A sum of squares for free fermions on an infinite chain with third-neighbour bonds

The c are fermion operators, and n = c†c. The number of particles is free. H is the sum of h over all shifts of the site numbers. Enclose the ground-state energy per site, e₀, for
  (a) h = −(2c†₁c₂ + c†₁c₄ + h.c.)
  (b) h = −2n₁ − (3c†₁c₂ + c†₁c₄ + h.c.)

Bounds are rounded outwards (lower ones down, upper ones up). Percentages come from the rounded numbers as printed.

(a) The aim is to write the energy as a constant plus squares A†A, whose means cannot be negative. H is unchanged by complex conjugation and shifts. Average the ground state over the group that these generate, and write ≃ between operators that then have equal means. Then h ≃ −4c†₁c₂ − 2c†₁c₄. Take
  A₁ = 4c₁ − 5c₂ + 4c₃ − 5c₄ + 4c₅
    A₁†A₁ = 16n₁ + 25n₂ + 16n₃ + 25n₄ + 16n₅ − (20c†₁c₂ − 16c†₁c₃ + 20c†₁c₄ − 16c†₁c₅ + 20c†₂c₃ − 25c†₂c₄ + 20c†₂c₅ + 20c†₃c₄ − 16c†₃c₅ + 20c†₄c₅ + h.c.) ≃ 98n₁ − 160c†₁c₂ + 114c†₁c₃ − 80c†₁c₄ + 32c†₁c₅
  A₂ = 4c†₁ + 5c†₂ + 4c†₃ + 5c†₄ + 4c†₅
    A₂†A₂ = 98 − 16n₁ − 25n₂ − 16n₃ − 25n₄ − 16n₅ − (20c†₁c₂ + 16c†₁c₃ + 20c†₁c₄ + 16c†₁c₅ + 20c†₂c₃ + 25c†₂c₄ + 20c†₂c₅ + 20c†₃c₄ + 16c†₃c₅ + 20c†₄c₅ + h.c.) ≃ 98 − 98n₁ − 160c†₁c₂ − 114c†₁c₃ − 80c†₁c₄ − 32c†₁c₅
Let W = A₁†A₁ + A₂†A₂, and compare it with the energy term by term:
operator | coefficient in W | in 80h
c†₁c₂ | −160 − 160 = −320 | −320
c†₁c₄ | −80 − 80 = −160 | −160
n₁ | 98 − 98 = 0 | 0
c†₁c₃ | 114 − 114 = 0 | 0
c†₁c₅ | 32 − 32 = 0 | 0
1 | 98 | 0
So 80h ≃ W − 98. As ⟨W⟩ ≥ 0, e₀ ≥ −1.225.

For an upper bound, take the state (unnormalized; a ket lists its sites' occupations, and its own creation operators stand in the order of those sites), repeated every four sites:
  |1100⟩ + 4|1010⟩ + 4|1001⟩ + 4|0110⟩ + 4|0101⟩ + |0011⟩ on sites 2, 3, 4 and 5, with ⟨c†₂c₃⟩ = ⟨c†₄c₅⟩ = 16/33, ⟨c†₂c₅⟩ = −4/33, ⟨c†₃c₄⟩ = 4/33
The blocks are created one after another. Between two of them, hopping has mean 0, and densities are independent. For four cells, this gives −8·(16/33) − 2·(−4/33) − 4·(4/33) = −136/33 from the hopping. So per cell ⟨h⟩ = −34/33 ≤ −1.0303.

Hence −1.225 ≤ e₀ ≤ −1.0303, a gap of 19% of the energy that the trial state gains by hopping (1.030 per cell). A ring of 12 sites gives −1.077 (uncertified).

(b) Average as before. Then h ≃ −2n₁ − 6c†₁c₂ − 2c†₁c₄. Take
  A₁ = 2c₁ − 3c₂ + 4c₃ − 3c₄ + 2c₅ − 2c₆
    A₁†A₁ = 4n₁ + 9n₂ + 16n₃ + 9n₄ + 4n₅ + 4n₆ − (6c†₁c₂ − 8c†₁c₃ + 6c†₁c₄ − 4c†₁c₅ + 4c†₁c₆ + 12c†₂c₃ − 9c†₂c₄ + 6c†₂c₅ − 6c†₂c₆ + 12c†₃c₄ − 8c†₃c₅ + 8c†₃c₆ + 6c†₄c₅ − 6c†₄c₆ + 4c†₅c₆ + h.c.) ≃ 46n₁ − 80c†₁c₂ + 62c†₁c₃ − 40c†₁c₄ + 20c†₁c₅ − 8c†₁c₆
  A₂ = 10c†₁ + 11c†₂ + 4c†₃ + c†₄ + 3c†₅ − c†₆
    A₂†A₂ = 248 − 100n₁ − 121n₂ − 16n₃ − n₄ − 9n₅ − n₆ − (110c†₁c₂ + 40c†₁c₃ + 10c†₁c₄ + 30c†₁c₅ − 10c†₁c₆ + 44c†₂c₃ + 11c†₂c₄ + 33c†₂c₅ − 11c†₂c₆ + 4c†₃c₄ + 12c†₃c₅ − 4c†₃c₆ + 3c†₄c₅ − c†₄c₆ − 3c†₅c₆ + h.c.) ≃ 248 − 248n₁ − 316c†₁c₂ − 124c†₁c₃ − 78c†₁c₄ − 38c†₁c₅ + 20c†₁c₆
Let W = 2A₁†A₁ + A₂†A₂:
operator | in W | in 80h
c†₁c₂ | 2·(−80) − 316 = −476 | −480
c†₁c₄ | 2·(−40) − 78 = −158 | −160
n₁ | 2·46 − 248 = −156 | −160
c†₁c₃ | 2·62 − 124 = 0 | 0
c†₁c₅ | 2·20 − 38 = 2 | 0
c†₁c₆ | 2·(−8) + 20 = 4 | 0
1 | 248 | 0
So 80h ≃ W − 248 − 4n₁ − 4c†₁c₂ − 2c†₁c₄ − 2c†₁c₅ − 4c†₁c₆. As ⟨W⟩ ≥ 0 and products of n's have means in [0, 1] and the other terms in [−½, ½], e₀ ≥ (−248 − 4 − 2 − 1 − 1 − 2)/80 = −3.225.

For an upper bound, take the state, repeated every four sites:
  3|1110⟩ + 4|1101⟩ + 4|1011⟩ + 3|0111⟩ on sites 2, 3, 4 and 5, with ⟨n₅⟩ = ⟨n₂⟩ = 41/50, ⟨c†₂c₃⟩ = ⟨c†₄c₅⟩ = 6/25, ⟨c†₂c₅⟩ = 9/50, ⟨c†₃c₄⟩ = 8/25, ⟨n₃⟩ = ⟨n₄⟩ = 17/25
For four cells, this gives −12·(6/25) − 2·(9/50) − 6·(8/25) = −129/25 from the hopping and −4·(41/50) − 4·(17/25) = −6 from the site terms. So per cell ⟨h⟩ = −2.79.

Hence −3.225 ≤ e₀ ≤ −2.79, a gap of 34% of the energy that the trial state gains by hopping (1.29 per cell). A ring of 12 sites gives −3.033.